A lower bound worked in full for 6-fluorofulvene (C₆H₅F), (4e, 4o)

The model geometry is planar Cs, with these bond lengths in Å: C1–C2 1.34; C1–C5 1.46; C2–C3 1.46; C3–C4 1.34; C4–C5 1.46; C5–C6 1.33; C6–F 1.33; C1–H1 1.07; C2–H2 1.07; C3–H3 1.07; C4–H4 1.07; C6–H5 1.08. Angles: C5–C1–C2 108°, C3–C2–C1 109°, C6–C5–C1 125°, F–C6–C5 123°, H1–C1–C2 128°, H2–C2–C1 127°, H3–C3–C2 124°, H4–C4–C5 124°, H5–C6–C5 125°. Dihedral: F–C6–C5–C1 180°. H is the Coulomb Hamiltonian of 4 electrons in the 4 natural orbitals of a ¹A′ CASSCF/6-31G solution, with 23 inner orbitals (20 a′, 3 a″) kept full.

Orbitals (Cs labels; main atomic weights):
1 (a′): σ(C2–C3); C2 2p 40%, C3 2p 36%
2 (a″): π(C3–C4); C3 2p 48%, C4 2p 47%
3 (a″): π*(C3–C4); C3 2p 47%, C4 2p 45%
4 (a′): σ*(C2–C3); C2 2p 31%, C3 2p 30%, C3 2s 18%

With E_pq = Σ_σ a†_pσ a_qσ, and leaving out the constant energy of the nuclei and inner orbitals, H = Σ h_pq E_pq + ½ Σ (pq|rs)(E_pq E_rs − δ_qr E_ps). The integrals below, rounded to whole millihartrees (mEh), define this finite model, whose lower bounds say nothing about the continuum. Those not related to them by permutation symmetry are zero.
h₁₁ = −2086, h₂₂ = −1521, h₃₃ = −1261, h₄₄ = −1144, h₁₄ = 146, h₂₃ = 203
(11|11) = 677, (22|22) = 435, (33|33) = 460, (44|44) = 685, (11|22) = 367, (11|33) = 383, (11|44) = 657, (22|33) = 438, (22|44) = 378, (33|44) = 400
(12|12) = 17, (13|13) = 20, (14|14) = 160, (23|23) = 132, (24|24) = 13, (34|34) = 21
(11|14) = −14, (11|23) = −107, (12|13) = −17, (12|24) = −12, (12|34) = 16, (13|24) = 14, (13|34) = −19, (14|22) = −72, (14|23) = 44, (14|33) = −86, (14|44) = −23, (22|23) = −7, (23|33) = −13, (23|44) = −119, (24|34) = −16

Enclose its lowest singlet energy E by a trial state and a certificate short enough to check.

Energy bounds are rounded outwards (lower ones down, upper ones up), and floors on eigenvalues and the certificate's constant are rounded down. Gaps come from the printed energies.

The determinant Φ with occupations |2200⟩ has E₀ = 2h₁₁ + 2h₂₂ + (11|11) + (22|22) + 4(11|22) − 2(12|12) = −4668. These orthogonal functions have its spin:
E₃₂²Φ/2, with coupling to Φ (23|23) = 132, lies −2h₂₂ + 2h₃₃ − (22|22) + (33|33) − 4(11|22) + 4(11|33) + 2(12|12) − 2(13|13) = 603 above it
E₄₁²Φ/2, with coupling to Φ (14|14) = 160, lies −2h₁₁ + 2h₄₄ − (11|11) + (44|44) − 4(11|22) + 4(22|44) + 2(12|12) − 2(24|24) = 1944 above it
E₃₂E₄₁Φ, with squared norm 4 and coupling to Φ −2(13|24) + 4(14|23) = 148
E₃₁²E₄₂²Φ/4, with coupling to Φ 0
On Φ and these, H − E₀ has the lower triangle [0; 132, 603; 160, 0, 1944; 148, 144, 144, 6142; 0, 160, 132, 148, 2561]. The coefficients 1, −0.21, −0.08, −0.02, 0.02 give E ≤ −4668 − 44.6593/1.0525 ≤ −4710.43. Full CI, which is numerically exact, gives E ≤ −4711.670, so the correlation energy E₀ − E is 43.670 mEh.

On 4 electrons, H is a sum over pairs of K = (h + h′)/3 + v, where h and h′ act on the pair's two electrons and v is their repulsion. A singlet has on average 3 singlet and 3 triplet pairs. Each costs at least K's lowest eigenvalue for its spin (the D condition). The normalized pair 11 has 2×(−2086)/3 + 677 = −713.7, and 12 has (−2086 − 1521)/3 + 367 ± 17. Here are K's blocks, as rounded lower triangles, each with a floor on its eigenvalues that was proved by exact elimination.
Singlet 11, 14, 22, 23, 33, 44: [−713.7; 49.0, −259.7; 17.0, −17.0, −579.0; −24.0, 30.0, 85.8, −357.3; 20.0, −26.9, 132.0, 77.3, −380.7; 160.0, 36.3, 13.0, −22.6, 21.0, −77.7] ≥ −758.5
Singlet 12, 13, 24, 34: [−818.3; −56.3, −712.7; −35.3, 60.0, −497.3; 58.0, −56.3, −67.3, −380.7] ≥ −845.1
Triplet 12, 13, 24, 34: [−852.3; −22.3, −752.7; 11.3, −28.0, −523.3; −30.0, 18.3, −35.3, −422.7] ≥ −858.7
Triplet 14, 23: [−579.7; 2.0, −621.3] ≥ −621.5
So E ≥ −3×845.1 − 3×858.7 = −5111.4, a gap of 915% of the correlation energy.

Holes give the Q condition. The full shell has the Fock elements F₁₁ = −2086 + 677 + 2×367 − 17 + 2×383 − 20 + 2×657 − 160 = 1208, F₂₂ = −1521 + 435 + 2×367 − 17 + 2×438 − 132 + 2×378 − 13 = 1118, F₃₃ = −1261 + 460 + 2×383 − 20 + 2×438 − 132 + 2×400 − 21 = 1468, F₄₄ = −1144 + 685 + 2×657 − 160 + 2×378 − 13 + 2×400 − 21 = 2217, F₁₄ = −176 and F₂₃ = −236, and the energy tr(h + F) = −1. Its 4 holes have −F for h and the same repulsion, and form 3 singlet and 3 triplet pairs.
Singlet 11, 14, 22, 23, 33, 44: [−128.3; 63.2, −324.7; 17.0, −17.0, −310.3; −24.0, 30.0, 101.4, −292.0; 20.0, −26.9, 132.0, 92.9, −518.7; 160.0, 50.4, 13.0, −22.6, 21.0, −793.0] ≥ −834.3
Singlet 12, 13, 24, 34: [−391.3; −45.3, −489.0; −25.3, 60.0, −720.7; 58.0, −46.3, −56.3, −807.3] ≥ −839.5
Triplet 12, 13, 24, 34: [−425.3; −11.3, −529.0; 1.3, −28.0, −746.7; −30.0, 8.3, −24.3, −849.3] ≥ −856.8
Triplet 14, 23: [−644.7; 2.0, −556.0] ≥ −644.8
So E ≥ −1 − 3×839.5 − 3×856.8 = −5089.9, a gap of 866%.

Subtracting squares first does better. Let γ_pq = ⟨E_pq⟩ and Γ_pq,rs = Σ_στ ⟨a†_pσ a†_qτ a_sτ a_rσ⟩ = Γ_qp,sr = Γ_rs,pq in a real state, so that ⟨H⟩ = Σ h_pq γ_pq + ½ Σ (pr|qs) Γ_pq,rs. ‖B‖² is ⟨B†B⟩ summed over any spin components, P†_pq = a†_p↑a†_q↓ + a†_q↑a†_p↓ (one term if p = q), and σ_pq = a†_p σ a_q with Pauli's matrices.
s₁ = ‖P†₂₂ + 0.36P†₂₃ + 0.21P†₃₃‖² = 1.3033 − 1.1296γ₂₂ − 0.1737γ₃₃ − 0.8712γ₂₃ + 0.5Γ₂₂,₂₂ + 0.1296Γ₂₃,₂₃ + 0.1296Γ₂₃,₃₂ + 0.02205Γ₃₃,₃₃ + 0.72Γ₂₂,₂₃ + 0.21Γ₂₂,₃₃ + 0.1512Γ₂₃,₃₃
s₂ = ‖P†₁₄ + 0.59P†₁₁ + 0.04P†₄₄‖² = 2.3497 − 1.3481γ₁₁ − 1.0016γ₄₄ − 1.26γ₁₄ + 0.17405Γ₁₁,₁₁ + Γ₁₄,₁₄ + Γ₁₄,₄₁ + 0.0008Γ₄₄,₄₄ + 1.18Γ₁₁,₁₄ + 0.0236Γ₁₁,₄₄ + 0.08Γ₁₄,₄₄
s₃ = ‖E₁₂ + 0.41E₄₃ − 0.29E₁₃‖² = γ₂₂ + 0.2522γ₃₃ − 0.58γ₂₃ + Γ₁₂,₂₁ + 0.0841Γ₁₃,₃₁ + 0.1681Γ₃₄,₄₃ − 0.58Γ₁₂,₃₁ + 0.82Γ₁₃,₂₄ − 0.2378Γ₁₃,₃₄
s₄ = ‖P†₁₁ + 0.19P†₂₂ + 0.09P†₄₄ + 0.07P†₃₃‖² = 1.0491 − γ₁₁ − 0.0361γ₂₂ − 0.0049γ₃₃ − 0.0081γ₄₄ + 0.5Γ₁₁,₁₁ + 0.01805Γ₂₂,₂₂ + 0.00245Γ₃₃,₃₃ + 0.00405Γ₄₄,₄₄ + 0.19Γ₁₁,₂₂ + 0.07Γ₁₁,₃₃ + 0.09Γ₁₁,₄₄ + 0.0133Γ₂₂,₃₃ + 0.0171Γ₂₂,₄₄ + 0.0063Γ₃₃,₄₄
s₅ = ‖P†₁₄ − 0.84P†₂₂ − 0.18P†₃₃‖² = 2.738 − γ₁₁ − 0.7056γ₂₂ − 0.0324γ₃₃ − γ₄₄ + Γ₁₄,₁₄ + Γ₁₄,₄₁ + 0.3528Γ₂₂,₂₂ + 0.0162Γ₃₃,₃₃ − 1.68Γ₁₄,₂₂ − 0.36Γ₁₄,₃₃ + 0.1512Γ₂₂,₃₃
s₆ = ‖E₁₄ + 0.12E₂₃ + 0.09E₄₁ + 0.08E₃₂‖² = 0.0081γ₁₁ + 0.0064γ₂₂ + 0.0144γ₃₃ + γ₄₄ + 1.0081Γ₁₄,₄₁ + 0.0208Γ₂₃,₃₂ + 0.18Γ₁₁,₄₄ + 0.1816Γ₁₂,₄₃ + 0.2544Γ₁₃,₄₂ + 0.0192Γ₂₂,₃₃
s₇ = ‖σ₁₄ − 0.09σ₄₁ + 0.08σ₂₃ − 0.04σ₃₂‖² = 0.0243γ₁₁ + 0.0048γ₂₂ + 0.0192γ₃₃ + 3γ₄₄ − 2.0162Γ₁₄,₁₄ − 1.0081Γ₁₄,₄₁ − 0.016Γ₂₃,₂₃ − 0.008Γ₂₃,₃₂ + 0.54Γ₁₁,₄₄ + 0.1888Γ₁₂,₃₄ + 0.0944Γ₁₂,₄₃ − 0.3344Γ₁₃,₂₄ − 0.1672Γ₁₃,₄₂ + 0.0192Γ₂₂,₃₃
s₈ = ‖P†₂₂ + 0.2P†₃₃ − 0.2P†₁₁ + 0.01P†₄₄‖² = 1.0801 − 0.04γ₁₁ − γ₂₂ − 0.04γ₃₃ − 0.0001γ₄₄ + 0.02Γ₁₁,₁₁ + 0.5Γ₂₂,₂₂ + 0.02Γ₃₃,₃₃ + 0.00005Γ₄₄,₄₄ − 0.2Γ₁₁,₂₂ − 0.04Γ₁₁,₃₃ − 0.002Γ₁₁,₄₄ + 0.2Γ₂₂,₃₃ + 0.01Γ₂₂,₄₄ + 0.002Γ₃₃,₄₄
s₉ = ‖E₁₃ + 0.74E₂₄ − 0.29E₂₁ + 0.04E₃₁‖² = 0.0857γ₁₁ + γ₃₃ + 0.5476γ₄₄ − 0.4292γ₁₄ + 0.0841Γ₁₂,₂₁ + 1.0016Γ₁₃,₃₁ + 0.5476Γ₂₄,₄₂ − 0.58Γ₁₁,₂₃ + 0.08Γ₁₁,₃₃ − 0.4292Γ₁₂,₂₄ − 0.0232Γ₁₂,₃₁ + 0.0592Γ₁₂,₃₄ + 1.48Γ₁₄,₃₂
s₁₀ = ‖E₁₃ + 0.35E₄₃ + 0.14E₁₂‖² = 0.0196γ₂₂ + 1.1225γ₃₃ + 0.28γ₂₃ + 0.0196Γ₁₂,₂₁ + Γ₁₃,₃₁ + 0.1225Γ₃₄,₄₃ + 0.28Γ₁₂,₃₁ + 0.098Γ₁₃,₂₄ + 0.7Γ₁₃,₃₄

In ⟨H⟩ − 227.1s₁ − 87.9s₂ − 56.6s₃ − 127s₄ − 13s₅ − 382s₆ − 89s₇ − 49s₈ − 47s₉ − 8.6s₁₀, these coefficients change:
constant: −1.3033×227.1 − 2.3497×87.9 − 1.0491×127 − 2.738×13 − 1.0801×49 ≥ −724.28
γ₁₁: −2086 + 1.3481×87.9 + 127 + 13 − 0.0081×382 − 0.0243×89 + 0.04×49 − 0.0857×47 ≈ −1834.83
γ₂₂: −1521 + 1.1296×227.1 − 56.6 + 0.0361×127 + 0.7056×13 − 0.0064×382 − 0.0048×89 + 49 − 0.0196×8.6 ≈ −1261.35
γ₃₃: −1261 + 0.1737×227.1 − 0.2522×56.6 + 0.0049×127 + 0.0324×13 − 0.0144×382 − 0.0192×89 + 0.04×49 − 47 − 1.1225×8.6 ≈ −1296.69
γ₄₄: −1144 + 1.0016×87.9 + 0.0081×127 + 13 − 382 − 3×89 + 0.0001×49 − 0.5476×47 ≈ −1716.66
γ₁₄: 292 + 1.26×87.9 + 0.4292×47 ≈ 422.93
γ₂₃: 406 + 0.8712×227.1 + 0.58×56.6 − 0.28×8.6 ≈ 634.27
Γ₁₁,₁₁: 338.5 − 0.17405×87.9 − 0.5×127 − 0.02×49 ≈ 258.72
Γ₁₂,₂₁: 17 − 56.6 − 0.0841×47 − 0.0196×8.6 ≈ −43.72
Γ₁₃,₃₁: 20 − 0.0841×56.6 − 1.0016×47 − 8.6 ≈ −40.44
Γ₁₄,₁₄: 657 − 87.9 − 13 + 2.0162×89 ≈ 735.54
Γ₁₄,₄₁: 160 − 87.9 − 13 − 1.0081×382 + 1.0081×89 ≈ −236.27
Γ₂₂,₂₂: 217.5 − 0.5×227.1 − 0.01805×127 − 0.3528×13 − 0.5×49 ≈ 72.57
Γ₂₃,₂₃: 438 − 0.1296×227.1 + 0.016×89 ≈ 409.99
Γ₂₃,₃₂: 132 − 0.1296×227.1 − 0.0208×382 + 0.008×89 ≈ 95.33
Γ₂₄,₄₂: 13 − 0.5476×47 ≈ −12.74
Γ₃₃,₃₃: 230 − 0.02205×227.1 − 0.00245×127 − 0.0162×13 − 0.02×49 ≈ 223.49
Γ₃₄,₄₃: 21 − 0.1681×56.6 − 0.1225×8.6 ≈ 10.43
Γ₄₄,₄₄: 342.5 − 0.0008×87.9 − 0.00405×127 − 0.00005×49 ≈ 341.91
Γ₁₁,₁₄: −28 − 1.18×87.9 ≈ −131.72
Γ₁₁,₂₂: 17 − 0.19×127 + 0.2×49 = 2.67
Γ₁₁,₂₃: −34 + 0.58×47 = −6.74
Γ₁₁,₃₃: 20 − 0.07×127 + 0.04×49 − 0.08×47 = 9.31
Γ₁₁,₄₄: 160 − 0.0236×87.9 − 0.09×127 − 0.18×382 − 0.54×89 + 0.002×49 ≈ 29.77
Γ₁₂,₂₄: −24 + 0.4292×47 ≈ −3.83
Γ₁₂,₃₁: −34 + 0.58×56.6 + 0.0232×47 − 0.28×8.6 ≈ −2.49
Γ₁₂,₃₄: 28 − 0.1888×89 − 0.0592×47 ≈ 8.41
Γ₁₂,₄₃: 88 − 0.1816×382 − 0.0944×89 ≈ 10.23
Γ₁₃,₂₄: 32 − 0.82×56.6 + 0.3344×89 − 0.098×8.6 ≈ 14.51
Γ₁₃,₃₄: −38 + 0.2378×56.6 − 0.7×8.6 ≈ −30.56
Γ₁₃,₄₂: 88 − 0.2544×382 + 0.1672×89 = 5.7
Γ₁₄,₂₂: −24 + 1.68×13 = −2.16
Γ₁₄,₃₂: 28 − 1.48×47 = −41.56
Γ₁₄,₃₃: −38 + 0.36×13 = −33.32
Γ₁₄,₄₄: −46 − 0.08×87.9 ≈ −53.03
Γ₂₂,₂₃: −14 − 0.72×227.1 ≈ −177.51
Γ₂₂,₃₃: 132 − 0.21×227.1 − 0.0133×127 − 0.1512×13 − 0.0192×382 − 0.0192×89 − 0.2×49 ≈ 61.81
Γ₂₂,₄₄: 13 − 0.0171×127 − 0.01×49 ≈ 10.34
Γ₂₃,₃₃: −26 − 0.1512×227.1 ≈ −60.34
Γ₃₃,₄₄: 21 − 0.0063×127 − 0.002×49 ≈ 20.1
Sharing each, unrounded, among its equal moments gives new integrals, and a new K.
Singlet 11, 14, 22, 23, 33, 44: [−705.78; 6.54, −684.56; 2.67, −1.53, −695.76; −4.77, −4.78, 23.98, −347.35; 9.31, −23.56, 61.81, 106.83, −417.48; 29.77, 62.19, 10.34, −22.63, 20.10, −460.62] ≥ −709.59
Singlet 12, 13, 24, 34: [−708.78; −2.53, −701.27; −3.43, 10.10, −627.41; 9.32, −30.79, −29.29, −594.02] ≥ −709.57
Triplet 12, 13, 24, 34: [−621.34; −0.04, −620.40; −0.40, 4.40, −601.93; −0.91, 0.23, 2.71, −614.88] ≥ −621.47
Triplet 14, 23: [−212.01; 36.78, −538.02] ≥ −542.12
So E ≥ −724.28 − 3×709.59 − 3×621.47 = −4717.46, a gap of 13%, and with the short trial state −4717.46 ≤ E ≤ −4710.43.

What each square buys, with the weights optimized afresh each time:
square | E ≥ with those up to it | E ≥ with all but it
s₁ | −4882.3 | −4817.7
s₂ | −4808.6 | −4769.9
s₃ | −4802.8 | −4764.1
s₄ | −4779.8 | −4796.2
s₅ | −4762.9 | −4723.2
s₆ | −4756.2 | −4754.0
s₇ | −4747.3 | −4736.4
s₈ | −4735.5 | −4737.7
s₉ | −4718.4 | −4732.1
s₁₀ | −4717.2 | −4718.4

A semidefinite program over all squares of aa, a†a† and a†a (DQG) certifies −4713.154 (a gap of 3.4%, in 0.03 s). Adding T1 and T2′, the sums of two squares of cubic operators whose three-electron terms cancel, gives −4711.676 (a gap of 0.014%, in 0.09 s).